Anharmonic zero-point energy of BCl₂⁺

In dimensionless normal coordinates q ∈ ℝ⁴, without rotational and Coriolis terms, model BCl₂⁺ by H = Σωᵢ(pᵢ² + qᵢ²)/2 + V₃ + V₄ + 0.06Σqᵢ⁶, with pᵢ = −i∂ᵢ. In cm⁻¹, ω₁ = 1450 (B–Cl stretch), ω₂ = 561 (B–Cl stretch), ω₃ = 326 (bend) and ω₄ = 326 (bend), and

V₃ = −114q₁²q₂ − 14q₂³ + 50(q₂q₃² + q₂q₄²),
V₄ = 3.6q₁⁴ + 7.5q₁²q₂² − 16(q₁²q₃² + q₁²q₄²) + 0.45q₂⁴ − 5.2(q₂²q₃² + q₂²q₄²) + 2.6(q₃⁴ + q₄⁴) + 5.2q₃²q₄².

These are the leading terms, rounded, of a fit to B3LYP/def2-TZVPP gradients, and the sextic wall is added by hand. Bound the lowest eigenvalue E. All claims are about this model, not about experiment.

Bounds, including any figure marked "at least", are rounded outwards (lower ones down, upper ones up), and the threshold for t is rounded up. Widths and percentages come from the printed numbers.

The wall is needed. Without it, the potential along q = t(0, −1, 1, 0) is 443.5t² − 36t³ − 2.15t⁴, negative beyond t = 8.26, so a wave packet moved out there has arbitrarily low energy.

The harmonic ground state has energy 1331.5, plus ¾(3.6 + 0.45 + 5.2) + ¼(7.5 − 32 − 10.4 + 5.2) = −0.4875 from V₄ and 0.45 from the wall. So E ≤ 1331.4625. At second order, V₃'s mean slopes lower this by 28²/1122 = 0.6988, and its three-quantum states by 2.0566 (0.9387 from q₁²q₂). The result, 1328.7071, is no bound.

For polynomials Wᵢ(q), ‖(∂ᵢ + Wᵢ)ψ‖² ≥ 0 says that pᵢ² ≥ ∂ᵢWᵢ − Wᵢ². So E ≥ L if the potential plus Σωᵢ(∂ᵢWᵢ − Wᵢ²)/2 − L is a sum of squares. A semidefinite program finds W and Gram matrices of sizes 10, 6, 6, 2, 6, 2, 2 and 1, which are then made exact and checked. The slack is the distance from L to the best upper bound, 1328.673, relative to the 2.79 by which the harmonic state lies above that.

terms in Wᵢ | coefficients | L | slack | time
linear | 5 | 803.4 | 18800% | 100 ms
linear, and qᵢ², qᵢ³ | 10 | 1225.3 | 3710% | 100 ms
any quadratic (without qᵢ³) | 12 | 1015.5 | 11200% | 100 ms
cubic in qᵢ and one other mode | 28 | 1328.30 | 13% | 100 ms
any cubic | 28 | 1328.30 | 13% | 100 ms

Ritz's method gives E ≤ 1330.76 with up to 2 quanta (15 states), 1328.681 with up to 4 quanta (70 states), 1328.674 with up to 6 quanta (210 states) and 1328.673 with up to 14 quanta (3060 states).

The last certificate's largest terms are

W₁ ≈ 0.9983q₁ − 0.0654q₁q₂ − 0.0058q₁q₃² − 0.0058q₁q₄² + 0.0023q₁³
W₂ ≈ 0.9986q₂ − 0.0625 + 0.0418q₃² + 0.0418q₄² − 0.0336q₁²
W₃ ≈ 0.9986q₃ + 0.0809q₂q₃ − 0.021q₁²q₃ + 0.0069q₃³ + 0.0064q₃q₄²
W₄ ≈ 0.9986q₄ + 0.0809q₂q₄ − 0.021q₁²q₄ + 0.0069q₄³ + 0.0064q₃²q₄

To first order, −114q₁²q₂ calls for 2·(−114)/3461 = −0.066 as the coefficient of q₁q₂ in W₁; the optimum has −0.065. The dual program is a relaxation: it minimizes the energy over moments of q that obey just these inequalities. The next table gives the fall in L when one Wᵢ alone is kept linear, and uncertified moments for linear W / cubic W / the best Ritz state.

mode | loss | ⟨q⟩ | ⟨q²⟩ | ⟨q⁴⟩
1 (1450) | 210 | 0 | 0.916 / 0.505 / 0.504 | 66.77 / 0.72 / 0.76
2 (561) | 24 | 0.014 / 0.050 / 0.050 | 0.684 / 0.510 / 0.509 | 22.76 / 0.76 / 0.78
3 (326) | 0.96 | 0 | 0.805 / 0.500 / 0.500 | 34.98 / 0.75 / 0.75
4 (326) | 0.96 | 0 | 0.805 / 0.500 / 0.500 | 34.98 / 0.75 / 0.75

Of the first row's slack, the second row (one-mode terms) removes 80%, and the fourth (those and pairs of modes) 99.929%. For this model of BCl₂⁺, 1328.30 ≤ E ≤ 1328.673, a width of 0.028% of E. The harmonic value 1331.5 is too high by at least 2.8, and the second-order one is too high by at least 0.034. With the wall raised from 0.06, the same methods give [1328.93, 1329.58] (width 0.65) at 0.18 and [1330.8, 1332.7] (width 1.9) at 0.6.

Gaps and ratios use the printed bounds unless stated. Intermediate decimals and uncertified values are each rounded from full precision, but the second-order result uses the printed terms. The final lower bound is the row 'any cubic', and needs its whole certificate, not just the terms printed.